Raising a lower bound with dressed operators: 8 electrons in 6 orbitals of the nitronium ion

The nitronium ion (NO₂⁺, SMILES O=[N+]=O, with its heavy atoms numbered from the left). It lies along z. Bond lengths in Å: O1–N, N–O3 1.09. We keep 8 electrons in 6 localized RHF/def2-SVP orbitals, and freeze the other 14. Filled in the mean field: 1 = πx(O1–N), 2 = πy(O1–N), 3 = πx(N–O3), 4 = πy(N–O3). Empty: 5 = πx*(O1–N–O3), 6 = πy*(O1–N–O3).

Let a_p and b_p remove an up and a down electron from orbital p, and E_pq = a_p†a_q + b_p†b_q. Then H = Σ h_pq E_pq + ½ Σ (pq|rs) (E_pq E_rs − δ_qr E_ps) is defined by these rounded integrals, with h_pq = h_qp and (pq|rs) = (qp|rs) = (rs|pq). Any others are set to zero. That can drop small repulsion integrals. With that and the rounding, this H is only a model of the active space. Energies are in millihartree.
h11 = −4296, h22 = −4296, h33 = −4296, h44 = −4296, h55 = −3963, h66 = −3963, h13 = −174, h15 = 97, h24 = −174, h26 = 97, h35 = 97, h46 = 97
(11|11) = 677, (11|22) = 621, (11|33) = 343, (11|44) = 333, (11|55) = 525, (11|66) = 493, (22|22) = 677, (22|33) = 333, (22|44) = 343, (22|55) = 493, (22|66) = 525, (33|33) = 677, (33|44) = 621, (33|55) = 525, (33|66) = 493, (44|44) = 677, (44|55) = 493, (44|66) = 525, (55|55) = 580, (55|66) = 539, (66|66) = 580
(12|12) = 28, (13|13) = 26, (15|15) = 142, (24|24) = 26, (26|26) = 142, (34|34) = 28, (35|35) = 142, (46|46) = 142, (56|56) = 20
(11|15) = 102, (11|26) = 85, (11|35) = −108, (11|46) = −96, (22|15) = 85, (22|26) = 102, (22|35) = −96, (22|46) = −108, (33|15) = −108, (33|26) = −96, (33|35) = 102, (33|46) = 85, (44|15) = −96, (44|26) = −108, (44|35) = 85, (44|46) = 102, (55|13) = 28, (55|15) = −45, (55|24) = 24, (55|26) = −38, (55|35) = −45, (55|46) = −38, (66|13) = 24, (66|15) = −38, (66|24) = 28, (66|26) = −45, (66|35) = −38, (66|46) = −45
(12|56) = 16, (13|15) = −42, (13|24) = 20, (13|26) = −33, (13|35) = −42, (13|46) = −33, (15|24) = −33, (15|26) = 116, (24|26) = −42, (24|35) = −33, (24|46) = −42, (34|56) = 16, (35|46) = 116

E₀ is the lowest energy of this finite-basis H for 8 electrons with total spin 0. ⟨H⟩ is linear in the moments γ_pq = ⟨E_pq⟩ and Γ(pq|rs) = ⟨E_pq E_rs⟩ − δ_qr γ_ps, the spin-free one- and two-electron reduced density matrices (RDMs). As H is real, we can take the state to be real, with γ_pq = γ_qp and Γ(pq|rs) = Γ(rs|pq) = Γ(qp|sr). Minimizing ⟨H⟩ over all values of the moments that meet a chosen set of necessary conditions is a semidefinite program, and gives a lower bound (the variational 2-RDM method, or bootstrap).

Our operators are the excitations E_pq, the triplet excitations M_pq = √6 b_p†a_q, the singlet pairs S_pq = b_q a_p + b_p a_q, the triplet pairs T_pq = √6 a_q a_p, the hole pairs S† and T†, and c_p = √2 a_p and c†. The square roots only clear fractions. Averaging a state over all directions of its spin leaves γ and Γ unchanged, so we always do so, for trial states too. Then γ and Γ determine the averages of our operators' products. Normal ordering gives
⟨T_pq†T_rs⟩ = Γ(pr|qs) − Γ(ps|qr)
For holes, add 2δ_pq w_rs + 2δ_rs w_pq − δ_ps w_rq − δ_rq w_ps to each Γ(pq|rs), where w = δ − γ.

The N-representability conditions that we impose are:
- Sum rules, two for the number of electrons and one for the total spin: Σ γ_pp = 8, Σ_r Γ(pq|rr) = 7γ_pq and Σ_r Γ(pr|rq) = −2γ_pq.
- Box bounds: 0 ≤ γ_pp ≤ 2, 0 ≤ Γ(pp|qq) ≤ 4, and any other γ is within ±1 and Γ within ±2.
- ⟨A†A⟩ ≥ 0 for each single operator A above.
- The square O†O has ⟨O†O⟩ ≥ 0 for every real combination O of the operators in a chosen basis, so that their moment matrix ⟨A†B⟩ is positive semidefinite. It has a block for each type of operator, and the constant 1 counts as type E. Complete blocks give the P (S, T), Q (S†, T†) and G (E, M) conditions.

This H is small enough to diagonalize, so we do that first. To make a trial state, we take the main kets of the exact lowest state, and optimize and round their amplitudes. This trial state, which we don't normalize, gives an upper bound. In its kets, pq creates the singlet pair a_p†b_q† + a_q†b_p†, and pp creates a_p†b_p†.
ψ = 500|11 22 33 44⟩ − 50|11 22 33 66⟩ − 50|11 22 44 55⟩ − 50|11 33 44 66⟩ − 50|22 33 44 55⟩ − 38|11 22 35 46⟩ − 38|15 26 33 44⟩ − 13|11 22 35 66⟩ − 13|11 22 46 55⟩ − 13|15 33 44 66⟩ − 13|26 33 44 55⟩ − 12|11 22 33 46⟩ − 12|11 22 35 44⟩ − 12|11 24 33 66⟩ − 12|11 26 33 44⟩ − 12|13 22 44 55⟩ − 12|15 22 33 44⟩ + 9|11 26 35 44⟩ + 9|15 22 33 46⟩ + 7|11 26 44 55⟩ + 7|11 35 44 66⟩ + 7|11 44 55 66⟩ + 7|15 22 33 66⟩ + 7|22 33 46 55⟩ + 7|22 33 55 66⟩ − 6|11 24 35 66⟩ − 6|13 22 46 55⟩ − 6|13 26 44 55⟩ − 6|15 24 33 66⟩ + 4|13 24 55 66⟩
Its energy is U ≈ −21628.856, and its correlation energy, counted from its first ket, is 129. The orbitals hold 1.95, 1.95, 1.95, 1.95, 0.10 and 0.10 electrons. By the gap we mean U minus the lower bound, and by a gain or loss a rise or fall of the lower bound. We also solve with complete blocks beforehand, and use that bound and E₀ to judge our progress and decide when to stop.

We start with these operators in the basis:
Complete blocks: E, M, S†
The bound is then −21648.32.

The solver's cost grows with the size of the moment matrix, so here we add dressed operators: fixed combinations of up to 6 terms, each of which takes only one row. To find candidates, we take the matrix that each block would have if it were complete, as 1 − θ times its value at the minimizer plus θ times its value in ψ. We search it for small submatrices with a negative eigenvalue, and round the lowest eigenvectors of the most promising. There are three ways to use each: imposing only its own square, adding it to the basis as one operator, so that it can mix with the others in its block, and adding each of its terms separately. Each way includes the one before. At each step we try each candidate as one operator, and keep the one that gains most. Afterwards we compare the three ways for the winner and a random sample of the others. Choices are made before rounding, and ties or very near ties are broken arbitrarily. Gains, losses and computed bounds follow from the rounded gaps, so a very small gain or loss shows as zero. Moments, matrix entries, weights and other diagnostics are each rounded from unrounded values, so they can disagree in the last digits, or show as zero when small. Numbers are computed in floating point unless they are called proved. Proved bounds are rounded outwards, and the windows between them come from the printed numbers, as do percentages. By the minimizer we mean the optimal moments, taken near their analytic centre if they aren't unique.

The dual solution is a certificate: it writes ⟨H⟩ as the bound plus nonnegative terms, such as weighted squares. A term's slack is its value in ψ, so the slacks add up to the gap and show where the bound, or ψ, falls short. In a tight certificate, an operator's square can therefore have a large weight only if the operator nearly annihilates ψ. A certificate's split into squares isn't unique, so squares that we quote in different places can come from different splits.

Step 1. The gap is 19.46. We try 6 candidates, and show 4.
Slack in each block or other part of the certificate, leaving out any that rounds to zero: single operators 1.3, E 14.8, M 2.2, S† 1.2.
Terms with most slack, taking at most one from each block: the square of E15 + E26 + E35 + E46 + … with weight 106 has 3.6; the square of M15 + M26 − M35 − M46 + … with weight 8.1 has 0.8.
The off-diagonal moments that lower the minimizer's energy most, relative to ψ, are Γ(15|26) = −0.32 (−0.27 in ψ; coefficient 232 in ⟨H⟩, counting every term with this moment), Γ(35|46) = −0.32 (−0.27 in ψ; coefficient 232 in ⟨H⟩) and Γ(15|15) = −0.22 (−0.18 in ψ; coefficient 142 in ⟨H⟩).
The minimizer has Γ(11|22) = 3.75 (3.83 in ψ) and Γ(12|21) = −1.87 (−1.92 in ψ; coefficient 28 in ⟨H⟩). For A = T12† and B = T56†,
⟨A†A⟩ = 6 − 3γ11 − 3γ22 + Γ(11|22) − Γ(12|21) = 0
⟨A†B⟩ = Γ(15|26) − Γ(16|25) = −0.51, ⟨B†B⟩ = 6 − 3γ55 − 3γ66 + Γ(55|66) − Γ(56|65) = 5.38
So O = A + 0.1B has ⟨O†O⟩ = −0.048, against 0.013 in ψ.
θ | O | ⟨O†O⟩ | in ψ | gain from its square | as one operator | as separate terms
0 | S55 + S66 + 0.1 S11 + 0.1 S22 + 0.1 S33 + 0.1 S44 | −0.050 | 0.055 | 0.05 | 0.05 | 0.05
0 | T12† + T34† − 0.3 T14† + 0.2 T56† | −0.32 | 0.022 | 7.40 | 7.40 | 7.98
0 | T26† + T46† | −0.12 | 0 | 3.55 | 3.55 | 3.55
0 | T12† + 0.1 T56† | −0.048 | 0.013 | 2.12 | 2.12 | 2.22
We keep T12† + T34† − 0.3 T14† + 0.2 T56†. Since T14† puts an electron into the nearly full πx(O1–N), it nearly annihilates ψ, and its square averages to only 0.0069 there.

Step 2. The gap is 12.06. We try 6 candidates, and show 5.
Slack by part: E 9.0, M 0.9, S† 1.3, T† 0.9.
Off the diagonal, the energy is lowered most by Γ(15|15) = −0.23 (−0.18 in ψ; coefficient 142 in ⟨H⟩), Γ(46|46) = −0.23 (−0.18 in ψ; coefficient 142 in ⟨H⟩), Γ(26|26) = −0.22 (−0.18 in ψ; coefficient 142 in ⟨H⟩) and Γ(35|35) = −0.22 (−0.18 in ψ; coefficient 142 in ⟨H⟩).
The minimizer has γ66 = 0.118 (0.098 in ψ) and γ24 = 0.028 (0.019 in ψ; coefficient −348 in ⟨H⟩). For A = T26† and B = T46†,
⟨A†A⟩ = 6 − 3γ22 − 3γ66 + Γ(22|66) − Γ(26|62) = 0
⟨A†B⟩ = −3γ24 + Γ(24|66) − Γ(26|64) = −0.029, ⟨B†B⟩ = 6 − 3γ44 − 3γ66 + Γ(44|66) − Γ(46|64) = 0
So O = A + B has ⟨O†O⟩ = −0.058, against 0 in ψ.
θ | O | ⟨O†O⟩ | in ψ | gain from its square | as one operator | as separate terms
0 | T15† + T35† | −0.057 | 0 | 0.83 | 0.83 | 0.83
0 | T26† + T46† | −0.058 | 0 | 0.83 | 0.83 | 0.83
0 | T16† + T25† + T36† + T45† | −0.13 | 0.007 | 1.62 | 1.62 | 1.65
0.7 | T15† + 0.8 T35† + 0.4 T26† | −0.054 | 0 | 0.71 | 0.71 | 1.00
0 | T35† + T46† | −0.045 | 0 | 0.27 | 0.27 | 0.27
We keep T16† + T25† + T36† + T45†.

Step 3. The gap is 10.44. We try 4 candidates.
The minimizer has γ55 = 0.116 (0.098 in ψ) and γ13 = 0.026 (0.019 in ψ; coefficient −348 in ⟨H⟩). For A = T15† and B = T35†,
⟨A†A⟩ = 6 − 3γ11 − 3γ55 + Γ(11|55) − Γ(15|51) = 0
⟨A†B⟩ = −3γ13 + Γ(13|55) − Γ(15|53) = −0.029, ⟨B†B⟩ = 6 − 3γ33 − 3γ55 + Γ(33|55) − Γ(35|53) = 0
So O = A + B has ⟨O†O⟩ = −0.058, against 0 in ψ.
θ | O | ⟨O†O⟩ | in ψ | gain from its square | as one operator | as separate terms
0 | T15† + T35† | −0.058 | 0 | 0.42 | 0.42 | 0.42
0 | T26† + T46† | −0.058 | 0 | 0.42 | 0.42 | 0.42
0 | T12† − T34† + 0.3 T16† + 0.3 T45† | −0.10 | 0.001 | 0.83 | 0.83 | 1.61
0 | T34† − 0.9 T12† − 0.4 T45† | −0.076 | 0.0086 | 0.58 | 0.59 | 1.18
We keep T12† − T34† + 0.3 T16† + 0.3 T45†. Since T34† puts an electron into the nearly full πx(N–O3), it nearly annihilates ψ, and its square averages to only 0.041 there.

Step 4. The gap is 9.61. We try 4 candidates.
Terms with most slack: the square of E44 + 0.93 E33 − 0.72 E26 − 4 + … with weight 137 has 2.2; the square of T12† + T34† − 0.3 T14† + 0.2 T56† with weight 36 has 0.8.
The minimizer has γ55 = 0.117 (0.098 in ψ) and γ13 = 0.028 (0.019 in ψ; coefficient −348 in ⟨H⟩). For A = T15† and B = T35†,
⟨A†A⟩ = 6 − 3γ11 − 3γ55 + Γ(11|55) − Γ(15|51) = 0
⟨A†B⟩ = −3γ13 + Γ(13|55) − Γ(15|53) = −0.035, ⟨B†B⟩ = 6 − 3γ33 − 3γ55 + Γ(33|55) − Γ(35|53) = 0
So O = A + B has ⟨O†O⟩ = −0.070, against 0 in ψ.
θ | O | ⟨O†O⟩ | in ψ | gain from its square | as one operator | as separate terms
0 | T15† + T35† | −0.070 | 0 | 0.92 | 0.92 | 0.92
0 | T26† + T46† | −0.070 | 0 | 0.92 | 0.92 | 0.92
0 | T16† + T25† − T36† − T45† | −0.16 | 0.020 | 0.45 | 0.45 | 0.61
0 | T36† + T45† | −0.040 | 0.0067 | 0.27 | 0.45 | 0.55
We keep T15† + T35†.

Step 5. The gap is 8.69. We try 6 candidates, and show 5.
Off the diagonal, the energy is lowered most by Γ(26|26) = −0.23 (−0.18 in ψ; coefficient 142 in ⟨H⟩), Γ(46|46) = −0.22 (−0.18 in ψ; coefficient 142 in ⟨H⟩), Γ(35|35) = −0.216 (−0.182 in ψ; coefficient 142 in ⟨H⟩) and Γ(15|15) = −0.216 (−0.182 in ψ; coefficient 142 in ⟨H⟩).
The minimizer has γ66 = 0.114 (0.098 in ψ) and γ55 = 0.110 (0.098 in ψ). For A = T16†, B = T25†, C = T36† and D = T45†,
⟨A†A⟩ = 6 − 3γ11 − 3γ66 + Γ(11|66) − Γ(16|61) = 0.08
⟨A†B⟩ = Γ(12|65) − Γ(15|62) = −0.112, ⟨B†B⟩ = 6 − 3γ22 − 3γ55 + Γ(22|55) − Γ(25|52) = 0.09
⟨A†C⟩ = −3γ13 + Γ(13|66) − Γ(16|63) = −0.007, ⟨B†C⟩ = Γ(23|56) − Γ(26|53) = 0.042, ⟨C†C⟩ = 6 − 3γ33 − 3γ66 + Γ(33|66) − Γ(36|63) = 0.09
⟨A†D⟩ = Γ(14|65) − Γ(15|64) = 0.038, ⟨B†D⟩ = −3γ24 + Γ(24|55) − Γ(25|54) = −0.030, ⟨C†D⟩ = Γ(34|65) − Γ(35|64) = −0.111, ⟨D†D⟩ = 6 − 3γ44 − 3γ55 + Γ(44|55) − Γ(45|54) = 0.10
So O = A + 0.9B − 0.9C − 0.8D has ⟨O†O⟩ = −0.14, against 0.019 in ψ.
θ | O | ⟨O†O⟩ | in ψ | gain from its square | as one operator | as separate terms
0 | S55 + 0.1 S11 − 0.1 S15 + 0.1 S33 − 0.1 S35 − 0.05 S13 | −0.0081 | 0.020 | 0.04 | 0.04 | 0.05
0 | S55 + 0.1 S11 + 0.1 S33 − 0.05 S13 | −0.0046 | 0.023 | 0.02 | 0.02 | 0.02
0 | T26† + T46† | −0.074 | 0 | 0.99 | 1.00 | 1.01
0 | T16† + 0.9 T25† − 0.9 T36† − 0.8 T45† | −0.14 | 0.019 | 0.53 | 0.54 | 0.67
0 | T16† + T25† | −0.047 | 0.0067 | 0.44 | 0.54 | 0.61
We keep T26† + T46†.

Step 6. The gap is 7.69. We try 8 candidates, and show 5.
The minimizer has γ55 = 0.109 (0.098 in ψ) and γ66 = 0.109 (0.098 in ψ). For A = T36† and B = T45†,
⟨A†A⟩ = 6 − 3γ33 − 3γ66 + Γ(33|66) − Γ(36|63) = 0.094
⟨A†B⟩ = Γ(34|65) − Γ(35|64) = −0.112, ⟨B†B⟩ = 6 − 3γ44 − 3γ55 + Γ(44|55) − Γ(45|54) = 0.095
So O = A + B has ⟨O†O⟩ = −0.035, against 0.0067 in ψ.
θ | O | ⟨O†O⟩ | in ψ | gain from its square | as one operator | as separate terms
0 | T36† + T45† | −0.035 | 0.0067 | 0.30 | 0.45 | 0.49
0 | T16† + T25† | −0.036 | 0.0067 | 0.30 | 0.45 | 0.49
0 | T12† + T34† + 0.14 T56† | −0.040 | 0.0075 | 1.16 | 1.16 | 1.30
0.7 | T12† + T34† + 0.8 T14† − 0.4 T23† + 0.1 T56† | −0.10 | 0.007 | 1.42 | 1.67 | 1.99
0 | T26† − T35† | −0.021 | 0 | 0.05 | 0.13 | 0.13
We keep T12† + T34† + 0.8 T14† − 0.4 T23† + 0.1 T56†. To see why T12† and T56† go together, note that T12†|15 26 33 44⟩ = T56†|11 22 33 44⟩. These kets have amplitudes −38 and 500 in ψ, so they cancel in T12† + 0.076 T56†. Its square averages to 0.010 in ψ, against 0.041 for T12† alone.

Step 7. The gap is 6.02. We try 5 candidates, and show 4.
Slack by part: E 4.0, M 0.9, S† 0.8, T† 0.3.
Off the diagonal, the energy is lowered most by Γ(15|15) = −0.216 (−0.182 in ψ; coefficient 142 in ⟨H⟩), Γ(46|46) = −0.216 (−0.182 in ψ; coefficient 142 in ⟨H⟩) and Γ(26|26) = −0.215 (−0.182 in ψ; coefficient 142 in ⟨H⟩).
The minimizer has γ55 = 0.112 (0.098 in ψ) and γ66 = 0.112 (0.098 in ψ). For A = T35† and B = T46†,
⟨A†A⟩ = 6 − 3γ33 − 3γ55 + Γ(33|55) − Γ(35|53) = 0
⟨A†B⟩ = Γ(34|56) − Γ(36|54) = −0.008, ⟨B†B⟩ = 6 − 3γ44 − 3γ66 + Γ(44|66) − Γ(46|64) = 0
So O = A + B has ⟨O†O⟩ = −0.016, against 0 in ψ.
θ | O | ⟨O†O⟩ | in ψ | gain from its square | as one operator | as separate terms
0 | T35† + T46† | −0.016 | 0 | 0.11 | 0.20 | 0.20
0 | T23† − 0.9 T14† | −0.035 | 0.024 | 0.19 | 0.28 | 0.31
0.7 | T15† − T46† | −0.019 | 0 | 0.06 | 0.20 | 0.20
0 | T15† + T26† | −0.016 | 0 | 0.11 | 0.20 | 0.20
We keep T23† − 0.9 T14†.

Step 8. The gap is 5.74. We try 4 candidates.
Terms with most slack: the square of E33 + E44 − 0.77 E15 − 3.98 + … with weight 142 has 1.4; the square of S11† − S44† − 0.97 S22† + 0.97 S33† + … with weight 17 has 0.38.
The minimizer has γ55 = 0.110 (0.098 in ψ) and γ66 = 0.110 (0.098 in ψ). For A = T15† and B = T26†,
⟨A†A⟩ = 6 − 3γ11 − 3γ55 + Γ(11|55) − Γ(15|51) = 0
⟨A†B⟩ = Γ(12|56) − Γ(16|52) = −0.008, ⟨B†B⟩ = 6 − 3γ22 − 3γ66 + Γ(22|66) − Γ(26|62) = 0
So O = A + B has ⟨O†O⟩ = −0.016, against 0 in ψ.
θ | O | ⟨O†O⟩ | in ψ | gain from its square | as one operator | as separate terms
0 | T35† + T46† | −0.016 | 0 | 0.09 | 0.23 | 0.23
0 | T15† − T46† | −0.017 | 0 | 0.06 | 0.23 | 0.23
0 | T15† + T26† | −0.016 | 0 | 0.09 | 0.23 | 0.23
0 | T15† − T46† + 0.9 T26† − 0.9 T35† | −0.057 | 0 | 0.22 | 0.23 | 0.23
We keep T35† + T46†.

With 8 dressed operators, the bound is −21634.37 and the gap is 5.51. We stop here, because the gap meets our target of 5.58. We did try 7 more candidates, which would have gained up to 0.29, but we leave them out. The operators' squares alone would leave a gap of 6.32, and their separate terms (13 operators) would leave 4.89.
For comparison, a greedy search with up to 8 plain operators picks these, with the gap after each: T12†, T34† and T56† → 11.61; T16† → 11.00; T25†, T36† and T45† → 8.52; T14† → 8.23.

Completing every block, which gives all of P, Q and G, would leave a gap of 4.81. Adding the T1 and T2 conditions as well, ⟨O†O + OO†⟩ ≥ 0 for every cubic O, would leave 0.720.

The sum-of-squares certificate for the conditions that we chose, rounded to rational numbers and verified in exact arithmetic, proves E₀ ≥ −21634.37. These are some of its main squares:
weight | operator | slack
246 | E46 + 0.63 E35 + 0.49 E33 − 1.51 + … | 1.2
241 | E26 + 0.63 E15 − 0.59 E44 + 2.74 + … | 1.1
144 | E15 + 0.43 E22 − 0.2 E33 − 0.26 + … | 0.5
142 | E35 + 0.64 E44 + 0.34 E66 − 1.92 + … | 0.5
73 | S22† + 0.28 S26† − 0.13 S46† + 0.12 S66† + … | 0.1
73 | S33† + 0.28 S35† − 0.13 S15† + 0.12 S55† + … | 0.1
Note that E22|11 22 33 44⟩ = E33|11 22 33 44⟩. So this ket of ψ is annihilated by E22 − E33. Its square averages to 0.13 in ψ, against 3.9 for E22 alone.

With the trial state, we have proved −21634.37 ≤ E₀ ≤ −21628.85, a window of 5.52, or 4.3% of ψ's correlation energy. Our earlier diagonalization gave E₀ ≈ −21629.07, so the lower bound is off by 5.30 and the upper by 0.22.